Building the Kantorovich potential of four electrons on 11 sites of a triangular lattice

A finite lattice model has four electrons, at most one per site. Along two unit vectors at 60°, the sites are A (1,0), B (2,0), C (3,0), D (0,1), E (1,1), F (2,1), G (3,1), H (0,2), J (1,2), K (2,2), L (0,3):

   A B C
  D E F G
   H J K
    L

The screened pair energy 100 exp(−r/2)/r is rounded to w = 61, 24, 18, 10, 7 at squared distances r² = 1, 3, 4, 7, 9. The mean occupations are ρ = A 0.2, B 0.3, C 0.7, D 0.1, E 0.2, F 0.4, G 0.9, H 0.1, J 0.3, K 0.6, L 0.2. A plan is a mixture of configurations (lists of occupied sites) with these means, and V is the least mean repulsion of any plan. No quantum state with these occupations has less.

The pair energies are
   B  C  D  E  F  G  H  J  K  L
A 61 18 61 61 24 10 24 18 10 10
B    61 24 61 61 24 18 24 18 10
C       10 24 61 61 10 18 24  7
D          61 18  7 61 24 10 18
E             61 18 61 61 24 24
F                61 24 61 61 18
G                   10 24 61 10
H                      61 18 61
J                         61 61
K                            24

Given any potential u on the sites, call a configuration's repulsion minus its sum of u its net energy. If c is the lowest of the 330 net energies, averaging gives V ≥ c + Σ u_i ρ_i. Start from the Hartree potential Σ_{j≠i} w_ij ρ_j, rounded: u = A 84, B 137, C 129, D 75, E 138, F 196, G 127, H 95, J 139, K 134, L 72. The lowest is BFHK, with c = 200 − 137 − 196 − 95 − 134 = −362, so V ≥ −362 + 522 = 160.

If every lowest configuration has at most k electrons in a set S, but ρ(S) > k, raising u on S by δ gains δ(ρ(S) − k), until a fuller configuration ties. Each step scans many sets for an S with a large gain. It lists the configurations that are lowest, then one that ties with them soonest and its present net energy.
1. S = ABCEGK has ρ = 2.9 but gets 2 from BFHK. BCHK has 3 there, at 149 − 137 − 129 − 95 − 134 = −346, so δ = 16. Now u = (100, 153, 145, 75, 154, 196, 143, 95, 139, 150, 72), c = −394, V ≥ 174.4.
2. S = CG has ρ = 1.6 but gets at most 1 from BCHK, BEGK, BFHK, CEKL. CEGK has 2 there, at 212 − 145 − 154 − 143 − 150 = −380, so δ = 14. Now u = (100, 153, 159, 75, 154, 196, 157, 95, 139, 150, 72), c = −408, V ≥ 182.8.
3. S = FGJKL has ρ = 2.4 but gets at most 2 from BCHK, BEGK, CEGK, CEKL. AFGJ has 3 there, at 198 − 100 − 196 − 157 − 139 = −394, so δ = 14. Now u = (100, 153, 159, 75, 154, 210, 171, 95, 153, 164, 86), c = −436, V ≥ 188.4.
4. S = CDFGJKL has ρ = 3.2 but gets at most 3 from AFGJ, BEGK, BFGL, CEGK, CEKL. CDFK has 4 there, at 184 − 159 − 75 − 210 − 164 = −424, so δ = 12. Now u = (100, 153, 171, 87, 154, 222, 183, 95, 165, 176, 98), c = −472, V ≥ 190.8.
5. S = ABDGHK has ρ = 2.2 but gets at most 2 from AFGJ, BFGL, CDFK, CEGK, CEKL, CFKL. BGHK has 4 there, at 149 − 153 − 183 − 95 − 176 = −458, so δ = 14/2 = 7. Now u = (107, 160, 171, 94, 154, 222, 190, 102, 165, 183, 98), c = −486, V ≥ 192.2.
6. S = CFGHJKL has ρ = 3.2 but gets 3 from AFGJ, BFGL, BGHK, BGJK, CDFK, CEGK. CFHK has 4 there, at 198 − 171 − 222 − 102 − 183 = −480, so δ = 6. Now u = (107, 160, 177, 94, 154, 228, 196, 108, 171, 189, 104), c = −504, V ≥ 193.4.
7. S = CDGHJL has ρ = 2.3 but gets 2 from AFGJ, BFGL, BGHK, BGJK, CDFK, CEGK, CFHK. ACGJ has 3 there, at 149 − 107 − 177 − 196 − 171 = −502, so δ = 2. Now u = (107, 160, 179, 96, 154, 228, 198, 110, 173, 189, 106), c = −508, V ≥ 194.
8. S = ABCFGK has ρ = 3.1 but gets 3 from ACGJ, AFGJ, BFGL, BGHK, BGJK, CDFK, CEGK, CFHK. ACFK has 4 there, at 198 − 107 − 179 − 228 − 189 = −505, so δ = 3. Now u = (110, 163, 182, 96, 154, 231, 201, 110, 173, 192, 106), c = −517, V ≥ 194.3.
9. S = CFGJKL has ρ = 3.1 but gets at most 3 from ACFK, ACGJ, AFGJ, BFGL, BGHK, BGJK, CDFK, CEGK, CFHK. CFKL has 4 there, at 195 − 182 − 231 − 192 − 106 = −516, so δ = 1. Now u = (110, 163, 183, 96, 154, 232, 202, 110, 174, 193, 107), c = −520, V ≥ 194.4.
10. S = DGH has ρ = 1.1 but gets at most 1 from ACFK, ACGJ, AFGJ, BFGL, BGJK, CDFK, CEGK, CFHK, CFKL. BGHK has 2 there, at 149 − 163 − 202 − 110 − 193 = −519, so δ = 1. Now u = (110, 163, 183, 97, 154, 232, 203, 111, 174, 193, 107), c = −521, V ≥ 194.5.
11. S = ABCFGK has ρ = 3.1 but gets 3 from ACGJ, AFGJ, BFGL, BGHK, BGJK, CDFK, CEGK, CFHK. ACFK has 4 there, at 198 − 110 − 183 − 232 − 193 = −520, so δ = 1. Now u = (111, 164, 184, 97, 154, 233, 204, 111, 174, 194, 107), c = −524, V ≥ 194.6.
12. S = CFGJKL has ρ = 3.1 but gets at most 3 from ACFK, ACGJ, AFGJ, BFGL, BGHK, BGJK, CDFK, CEGK, CFHK. CFKL has 4 there, at 195 − 184 − 233 − 194 − 107 = −523, so δ = 1. Now u = (111, 164, 185, 97, 154, 234, 205, 111, 175, 195, 108), c = −527, V ≥ 194.7.
13. S = DGH has ρ = 1.1 but gets at most 1 from ACFK, ACGJ, AFGJ, BFGL, BGJK, CDFK, CEGK, CFHK, CFKL. BGHK has 2 there, at 149 − 164 − 205 − 111 − 195 = −526, so δ = 1. Now u = (111, 164, 185, 98, 154, 234, 206, 112, 175, 195, 108), c = −528, V ≥ 194.8.
14. S = ABCFGK has ρ = 3.1 but gets 3 from ACGJ, AFGJ, BFGL, BGHK, BGJK, CDFK, CEGK, CFHK. ACFK has 4 there, at 198 − 111 − 185 − 234 − 195 = −527, so δ = 1. Now u = (112, 165, 186, 98, 154, 235, 207, 112, 175, 196, 108), c = −531, V ≥ 194.9.
15. S = CFGJKL has ρ = 3.1 but gets at most 3 from ACFK, ACGJ, AFGJ, BFGL, BGHK, BGJK, CDFK, CEGK, CFHK. CFKL has 4 there, at 195 − 186 − 235 − 196 − 108 = −530, so δ = 1. Now u = (112, 165, 187, 98, 154, 236, 208, 112, 176, 197, 109), c = −534, V ≥ 195.
16. S = DGH has ρ = 1.1 but gets at most 1 from ACFK, ACGJ, AFGJ, BFGL, BGJK, CDFK, CEGK, CFHK, CFKL. BGHK has 2 there, at 149 − 165 − 208 − 112 − 197 = −533, so δ = 1. Now u = (112, 165, 187, 99, 154, 236, 209, 113, 176, 197, 109), c = −535, V ≥ 195.1.
17. S = ABCFGK has ρ = 3.1 but gets 3 from ACGJ, AFGJ, BFGL, BGHK, BGJK, CDFK, CEGK, CFHK. ACFK has 4 there, at 198 − 112 − 187 − 236 − 197 = −534, so δ = 1. Now u = (113, 166, 188, 99, 154, 237, 210, 113, 176, 198, 109), c = −538, V ≥ 195.2.
18. S = CFGJKL has ρ = 3.1 but gets at most 3 from ACFK, ACGJ, AFGJ, BFGL, BGHK, BGJK, CDFK, CEGK, CFHK. CFKL has 4 there, at 195 − 188 − 237 − 198 − 109 = −537, so δ = 1. Now u = (113, 166, 189, 99, 154, 238, 211, 113, 177, 199, 110), c = −541, V ≥ 195.3.
19. S = DGH has ρ = 1.1 but gets at most 1 from ACFK, ACGJ, AFGJ, BFGL, BGJK, CDFK, CEGK, CFHK, CFKL. BGHK has 2 there, at 149 − 166 − 211 − 113 − 199 = −540, so δ = 1. Now u = (113, 166, 189, 100, 154, 238, 212, 114, 177, 199, 110), c = −542, V ≥ 195.4.
20. S = ABCFGK has ρ = 3.1 but gets 3 from ACGJ, AFGJ, BFGL, BGHK, BGJK, CDFK, CEGK, CFHK. ACFK has 4 there, at 198 − 113 − 189 − 238 − 199 = −541, so δ = 1. Now u = (114, 167, 190, 100, 154, 239, 213, 114, 177, 200, 110), c = −545, V ≥ 195.5.
21. S = CFGJKL has ρ = 3.1 but gets at most 3 from ACFK, ACGJ, AFGJ, BFGL, BGHK, BGJK, CDFK, CEGK, CFHK. CFKL has 4 there, at 195 − 190 − 239 − 200 − 110 = −544, so δ = 1. Now u = (114, 167, 191, 100, 154, 240, 214, 114, 178, 201, 111), c = −548, V ≥ 195.6.
22. S = DGH has ρ = 1.1 but gets at most 1 from ACFK, ACGJ, AFGJ, BFGL, BGJK, CDFK, CEGK, CFHK, CFKL. BGHK has 2 there, at 149 − 167 − 214 − 114 − 201 = −547, so δ = 1. Now u = (114, 167, 191, 101, 154, 240, 215, 115, 178, 201, 111), c = −549, V ≥ 195.7.

The lowest configurations still can't be mixed into ρ. Maximizing over all potentials at once, a linear program, gives u = (112, 171, 205, 101, 140, 248, 237, 111, 174, 209, 107), c = −579 and V ≥ 198.9. Its lowest configurations do yield a plan, which attains that bound:
probability | configuration | repulsion | sum of u
0.2 | ACGJ | 18 + 10 + 18 + 61 + 18 + 24 = 149 | 728
0.2 | CEGK | 24 + 61 + 24 + 18 + 24 + 61 = 212 | 791
0.2 | CFGL | 61 + 61 + 7 + 61 + 18 + 10 = 218 | 797
0.1 | BFGK | 61 + 24 + 18 + 61 + 61 + 61 = 286 | 865
0.1 | BGHK | 24 + 18 + 18 + 10 + 61 + 18 = 149 | 728
0.1 | BGJK | 24 + 24 + 18 + 24 + 61 + 61 = 212 | 791
0.1 | CDFK | 10 + 61 + 24 + 18 + 10 + 61 = 184 | 763
Hence V = 0.2·149 + 0.2·212 + 0.2·218 + 0.1·286 + 0.1·149 + 0.1·212 + 0.1·184 = 198.9, which is 62.25 below the mean field, Σ_{i<j} w_ij ρ_i ρ_j = 261.15. Relative to that 62.25, the gap was 62% initially, 11% after step 5, 6.9% after step 11, 5.9% after step 17 and 5.1% after step 22.

An error in the potential leaves the bound valid, at this price:
change | a lowest configuration | change in c | change in Σ u_i ρ_i | loss
u_G + 5 | ACGJ | −5 | 4.5 | 0.5
u_G − 5 | CDFK | 0 | −4.5 | 4.5
u_K + 5 | ACGK | −5 | 3 | 2
u_K − 5 | ACGJ | 0 | −3 | 3
u_B + 5 | BFGK | −5 | 1.5 | 3.5
u_B − 5 | ACGJ | 0 | −1.5 | 1.5
u_A + 5 | ACGJ | −5 | 1 | 4
u_A − 5 | BFGK | 0 | −1 | 1